Proving the ground-state spin of a complete bipartite graph of 4 and 4 sites as a hopping varies

The eight sites have one orbital each, and the 16 bonds are 4–5, 1–5, 1–6, 1–7, 1–8, 2–5, 2–6, 2–7, 2–8, 3–5, 3–6, 3–7, 3–8, 4–6, 4–7 and 4–8. The Hamiltonian is H = −t Σ hᵢⱼ + U Σ nᵢ↑nᵢ↓, where hᵢⱼ = Σσ (c†ᵢσ cⱼσ + h.c.) hops along a bond. Here t = 1 and U = 6, so energies are in units of t.

Let H(λ) be this Hamiltonian with the hopping on 2–5 multiplied by λ. E(S) is the finite model's lowest energy with four electrons and total spin S. Which spin is lowest at each point of 0.2 ≤ λ ≤ 0.8?

Lower bounds are rounded down, intervals where the spin is proved are rounded inwards, and those that contain a crossing outwards. Percentages come from the printed intervals.

Values on a grid prove nothing in between, but each E is a minimum of functions linear in λ, and so is concave. It therefore lies above the chord through any two lower bounds, between their points, and below the straight line ⟨H(λ)⟩ of any one trial state, whose slope is that state's hopping energy on the scaled bonds per unit λ. The lower bounds below come from verified Cholesky factorizations (the numbers of multiplets are 336 for S = 0 and 378 for S = 1; 0.3 s in all), and the lines from the lowest state at each point, rounded upwards.

λ | E(0) ≥ | line above E(0) | E(1) ≥ | line above E(1) | other spins ≥
0.2 | −7.0539 | −7.136 + 0.4108λ | −7.0673 | −7.1629 + 0.4787λ | −4.4543
0.35 | −6.9956 | −7.1237 + 0.3666λ | −6.9978 | −7.1543 + 0.4477λ | −4.3615
0.38 | −6.9847 | −7.1203 + 0.3572λ | −6.9844 | −7.1519 + 0.4411λ | −4.3434
0.5 | −6.9442 | −7.1028 + 0.3175λ | −6.9331 | −7.1397 + 0.4134λ | −4.2721
0.8 | −6.8663 | −7.0189 + 0.1909λ | −6.8223 | −7.07 + 0.3097λ | −4.1037

The lines above E(0) from λ = 0.5 and 0.8 meet at λ ≈ 0.6627, at a height of −6.8924. The nearest rival chord, under E(1), is at −6.8730 there and clears both ends too, so S = 0 on that whole interval. Between λ = 0.5 and 0.38, the chord under E(1) minus the line −7.1028 + 0.3175λ above E(0) goes from 0.01095 to −0.00225, which gives S = 0 from 0.5 down to 0.401. The points were chosen one at a time, each near the middle of a long stretch that was still open. Using every interval's chords and the lines from its two ends, they decide this much:

point added | proved | share of the range left open
0.2 and 0.8 | S = 1 on (0.2, 0.279); S = 0 on (0.599, 0.8) | 53%
0.5 | S = 1 on (0.2, 0.317); S = 0 on (0.416, 0.8) | 17%
0.35 | S = 1 on (0.2, 0.369); S = 0 on (0.388, 0.8) | 3.2%
0.38 | S = 1 on (0.2, 0.3746); S = 0 on (0.3782, 0.8) | 0.60%

The triplet and the singlet cross somewhere in 0.3746 ≤ λ ≤ 0.3782. At λ = 0.38 their lines' slopes are 0.4411 and 0.3572, so raising λ favours the singlet.